Is Seidl's plan optimal for two particles with a Lorentzian repulsion?

On a continuous line, the unit cells from x = 0 to 10 have constant densities ρ = A 0.1, B 0.1, C 0.2, D 0.3, E 0.4, F 0.2, G 0.1, H 0.1, J 0.2, K 0.3. Pairs at distance d repel with w = 25/(d² + 25). V is the least mean repulsion of any plan, a joint distribution of the 2 positions with density ρ.

Bounds on V are rounded outwards (lower ones down, upper ones up), and percentages come from the printed numbers. Numbers after “at least” are rounded down, and those after “within” up.

With ∫xρ = 10.6 and ∫x²ρ ≈ 70.87, the mean d² of a pair is at most 2(70.87 − 112.36/2) ≈ 29.4, which would need a fixed centre of mass. As w is falling and convex in d², V ≥ 0.459.

The running totals of ρ are 0.1, 0.2, 0.4, 0.7, 1.1, 1.3, 1.4, 1.5, 1.7, 2. Seidl's plan puts particles where they reach t and t + 1, for t uniform in (0, 1), moving linearly through
t | positions | repulsion, at the unrounded positions
0 | 0, 4.75 | 0.526
0.1 | 1, 5 | 0.610
0.2 | 2, 5.5 | 0.671
0.3 | 2.5, 6 | 0.671
0.4 | 3, 7 | 0.610
0.5 | 3.33, 8 | 0.534
0.7 | 4, 9 | 0.500
1 | 4.75, 10 | 0.476
Integrating over t gives V ≤ 0.5586862. The plan would be optimal if w were convex in d, but w is concave below d ≈ 2.89. The tangent at d = 5 stays under w down to 0, and using it on that stretch makes w convex and gives V ≥ 0.5525624. The two differ because neighbours come within 3.50.

A plan on cell centres becomes a continuous one, with the same distances, when all particles slide together across their cells. This one gives V ≤ 0.5630:
probability | cells | d | repulsion, rounded
0.1 | AF | 5 | 0.5000
0.1 | BF | 4 | 0.6098
0.1 | CG | 4 | 0.6098
0.1 | CH | 5 | 0.5000
0.2 | DJ | 5 | 0.5000
0.1 | DK | 6 | 0.4098
0.1 | EE | 0 | 1.0000
0.2 | EK | 5 | 0.5000

For a lower bound, take any plan and round each coordinate up or down at random, independently and without bias, to a mesh of spacing h. That adds a variance of h²/6 on average, so if w″ ≤ κ the repulsion rises by at most κh²/6 for each pair. Here w″ peaks at d² = 25, and κ = 0.02 suffices. Whatever the plan, each cell's weight goes equally to its ends, giving node occupations m. So for any potential u on the nodes, the rounded plan costs at least the mesh bound, Σmu + min(repulsion − Σu), minimized over all their configurations. For h = 1, with an optimal u rounded:
x = 0, 1, 2, 3, 4, 5, 6, 7, 8, 9, 10: m = 0.05, 0.1, 0.15, 0.25, 0.35, 0.3, 0.15, 0.1, 0.15, 0.25, 0.15; u = 0.0096, 0.1194, 0.2291, 0.3389, 0.429, 0.5096, 0.3998, 0.2901, 0.1803, 0.0902, 0
Rounded down, Σmu is 0.57311 and the minimum is −0.01927, with particles at 3 and 9.

Finer meshes, with upper bounds from sliding plans across cells of side h (the best of which stands for V in gap/V), give
h | nodes | mesh bound | κh²/6, rounded up | V ≥ | V ≤ | gap/V | time
1 | 11 | 0.5538 | 0.0034 | 0.5504 | 0.5630 | 2.3% | 0.02 s
1/2 | 21 | 0.55577 | 0.00084 | 0.55493 | 0.55722 | 0.41% | 0.01 s
1/4 | 41 | 0.55602 | 0.00021 | 0.55581 | 0.55670 | 0.16% | 0.01 s
1/8 | 81 | 0.55616 | 0.00006 | 0.55610 | 0.55643 | 0.059% | 0.03 s
1/16 | 161 | 0.5562767 | 0.0000131 | 0.5562636 | 0.5562903 | 0.0048% | 0.06 s
1/32 | 321 | 0.5562793 | 0.0000033 | 0.5562760 | 0.5562832 | 0.0013% | 0.2 s

In the finest mesh plan, particles come as close as 0.031, and the centre of mass has variance 1.9, against 2.2 in Seidl's. A particle's mean distance to its nearest neighbour, by its cell, is (uncertified)
cell | A | B | C | D | E | F | G | H | J | K
Seidl's plan | 4.38 | 3.75 | 3.62 | 4.67 | 4.94 | 3.62 | 3.75 | 4.33 | 4.83 | 5.12
mesh plan | 4.63 | 4.12 | 4.26 | 5.10 | 3.38 | 4.26 | 4.12 | 4.63 | 5.08 | 5.32

The best of these bounds are 0.5562760 ≤ V ≤ 0.5562832, so Seidl's plan is too high by at least 0.43%. Changing the range in w = s/(d² + s), and taking the better of the mesh h = 1/16 and the bounds from Seidl's plan:
s | V ≥ | V ≤ | Seidl's plan | which is
2.25 | 0.1057 | 0.1058 | 0.1058 | optimal, as the tangent at d = 1.5 leaves w unchanged at all its distances
9 | 0.3172 | 0.3173 | 0.3173 | optimal, as the tangent at d = 3 leaves w unchanged at all its distances
64 | 0.7425 | 0.7426 | 0.7615 | too high by at least 2.5%
225 | 0.8968 | 0.8970 | 0.9174 | too high by at least 2.2%